Boundary terms in a cluster bound for the t–J model on the Laves graph at n = 1/2

Spin-½ electrons move on an infinite three-dimensional lattice with sites A, B, C and D in each cell, and the operators c are projected so that no site is doubly occupied. Each cell's bonds, with the far end's cell offset in brackets, are A–B, A–C, A–D, B–C(1,0,0), C–D(0,1,0), D–B(0,0,1). Each site has three bonds.

  H = Σ_bonds [−t T_ij + J(S_i·S_j − (1/4) n_i n_j)],

with T_ij = Σ_σ (c†_iσ c_jσ + h.c.), n_i = n_i↑ + n_i↓ and S_i the spin at i. Here t = 1 and J = 1.5. There are n = 1/2 electrons per site, or 2 per cell, and e is the ground-state energy per site.

Take the cluster A000 B000 C000 D000 B001, with sites numbered 1 to 5 in that order. Sites are named by position, so B100 is site B of cell (1,0,0). Which equalities between the means of equivalent operators raise its lower bound on e most, once the weights of H's own terms are optimized?

Bounds are rounded outwards (lower ones down, upper ones up). Gaps and percentages come from the printed numbers.

Averaging a ground state over the lattice's symmetries keeps its energy and gives equivalent terms equal means. All sites are equivalent. So if a cluster operator h has the same total coefficient, for each type of term, as one cell of H − μ Σ n_i, then 4e − 2μ = ⟨h⟩, which is at least the lowest level λ of h over all sectors of particle number and Sᶻ. Each bound has its own best μ, and a cluster's means refer to a mixture of the lowest states of h with the right density. The cluster has the bonds 12 13 14 45. Equal weights give
  h = −1.5(T_12 + T_13 + T_14 + T_45) + 2.25(S_1·S_2 + S_1·S_3 + S_1·S_4 + S_4·S_5) − 0.5625(n_1 n_2 + n_1 n_3 + n_1 n_4 + n_4 n_5) − μ[0.8(n_1 + n_2 + n_3 + n_4 + n_5)],
and e ≥ −1.3314 at μ ≈ −1.03. The largest sector has 30 states. Some of the means that should agree are (uncertified)
  T_12 0.608, T_13 0.608, T_14 0.464, T_45 0.727;
  S_1·S_2 −0.133, S_1·S_3 −0.133, S_1·S_4 −0.194, S_4·S_5 −0.078;
  n_1 n_2 0.194, n_1 n_3 0.194, n_1 n_4 0.375, n_4 n_5 0.138;
  n_1 0.668, n_2 0.396, n_3 0.396, n_4 0.610, n_5 0.430.
The optimized weights, at μ = −1.24, round to
  h = −2.5(T_12 + T_13)/2 − 2.13 T_14 − 1.37 T_45 + 2.82(S_1·S_2 + S_1·S_3)/2 + 3.74 S_1·S_4 + 2.44 S_4·S_5 − 1.29(n_1 n_2 + n_1 n_3)/2 − 0.4 n_1 n_4 − 0.56 n_4 n_5 + 2.24 n_1 + 0.27(n_2 + n_3)/2 + 1.78 n_4 + 0.67 n_5.
With 0, 1, 2, … electrons the lowest levels are about 0.00, −1.52, −2.574, −2.574, −2.41, −1.36. The proved minimum gives e ≥ [−2.5739 − 1.24 × 2]/4 ≥ −1.2635.

Upper bounds come from trial states. Uncorrelated sites, filled at random, have energy −9/64. A Fermi sea with one fixed spin direction on each site (a net spin of 0.25 per site) gives e ≤ −0.7692. Separate rods holding 5/6 of the bonds, in matrix-product states of bond dimension 120, give e ≤ −0.9422. A gap is the distance from a lower bound to −0.9422, relative to the energy −9/64 + 0.9422 ≈ 0.8016 gained over the uncorrelated sites.

If operators F and G are equivalent in the lattice, a multiple of F − G may be added to h, and the best one forces ⟨F⟩ = ⟨G⟩. We write S_ij = ½ c†_i σ c_j + h.c. (σ being the Pauli matrices). For the five types of operator whose means disagree most, among simple ones on up to three orbitals, imposing just the most violated relation gives
  T_23 − T_15, with mean 0.184: e ≥ −1.2505;
  n_1 T_23 − n_1 T_34, with mean 0.132: e ≥ −1.2562;
  n_4 T_23 − n_2 T_34, with mean 0.103: e ≥ −1.2578;
  S_2·S_4 − S_2·S_3, with mean 0.080: e ≥ −1.2572;
  S_2·S_14 − S_3·S_12, with mean 0.079: e ≥ −1.2570.
Each step below makes such trials and keeps the best, reoptimizing all coefficients. An arrow is a translation, and ~ another symmetry.
step | F | G | their sites | ⟨F⟩, ⟨G⟩ before | both after | lower bound | its rise as a share of the starting gap
1 | T_23 | T_15 | B000 C000 ~ A000 B001 | 0.629, 0.445 | 0.455 | −1.2505 | 4.0%
2 | S_1·S_5 | S_2·S_3 | A000 B001 ~ B000 C000 | −0.052, −0.106 | −0.064 | −1.2428 | 2.4%
3 | T_24 | T_15 | B000 D000 ~ A000 B001 | 0.502, 0.438 | 0.452 | −1.2415 | 0.4%
4 | T_34 | T_15 | C000 D000 ~ A000 B001 | 0.534, 0.452 | 0.474 | −1.2391 | 0.7%
5 | S_4·S_15 | S_1·S_23 | D000 A000 B001 ~ A000 B000 C000 | −0.173, −0.186 | −0.181 | −1.2387 | 0.1%
6 | S_4·S_23 | S_2·S_34 | D000 B000 C000 ~ B000 C000 D000 | −0.096, −0.108 | −0.101 | −1.2384 | 0.1%
7 | S_5·S_14 | S_3·S_14 | B001 A000 D000 ~ C000 A000 D000 | −0.155, −0.170 | −0.159 | −1.2381 | 0.1%
8 | n_2 S_1·S_5 | n_5 S_2·S_4 | B000 A000 B001 ~ B001 B000 D000 | −0.018, −0.034 | −0.018 | −1.2378 | 0.1%
9 | n_3 S_1·S_5 | n_5 S_3·S_4 | C000 A000 B001 ~ B001 C000 D000 | −0.014, −0.022 | −0.016 | −1.2377 | 0.03%

At step 2 the largest mismatch, 0.059 between n_5 T_24 and n_2 T_15, would have gained 0.0033, against 0.0077 for the one kept.

Optimizing the weights of H's terms imposes 13 relations and gives −1.2635. Whole families add to that:
family | more relations | lower bound | share of that gap closed
+ n_k T_ij | 18 | −1.2418 | 6.8%
+ T_ij | 3 | −1.2454 | 5.6%
+ S_k·S_ij | 18 | −1.2480 | 4.8%
+ n_k S_i·S_j | 18 | −1.2532 | 3.2%
+ S_i·S_j | 3 | −1.2552 | 2.6%
+ n_i n_j | 3 | −1.2588 | 1.5%
+ n_k n_i n_j | 5 | −1.2593 | 1.3%
+ the families on up to two orbitals together | 9 | −1.2382 | 7.9%
+ the families on up to three orbitals together | 68 | −1.2364 | 8.4%
The single families' largest mismatches at the optimized weights are n_1 T_23 0.329 against n_1 T_34 0.197; T_23 0.629 against T_15 0.445; S_2·S_14 −0.156 against S_2·S_13 −0.235; n_2 S_3·S_4 0.000 against n_4 S_2·S_3 −0.039; S_2·S_4 −0.059 against S_2·S_3 −0.139; n_1 n_5 0.219 against n_2 n_3 0.185; n_1 n_3 n_4 0.037 against n_1 n_2 n_3 0.017.
The last row took 0.5 s from a warm start, and the nine chosen relations reach 95% of its gain over their starting point.

The gap 0.2942 of the best bound splits among the terms of H by the difference of their uncertified means:
term | coefficient per site | mean in the bound | in the best trial state | part of the gap
T_ij | −1.5 | 0.59127 | 0.43709 | 0.2313
S_i·S_j | 2.25 | −0.10803 | −0.07449 | 0.0755
n_i n_j | −0.5625 | 0.18905 | 0.21155 | −0.0127
These approximate parts add up to 0.2941.

Result: −1.2364 ≤ e ≤ −0.9422, a gap of 37%. The lower bound comes from adding the families on up to three orbitals together, by a separate certificate that is not shown. The best mean-field energy found, −0.7692, is too high by 0.1730 to 0.4672.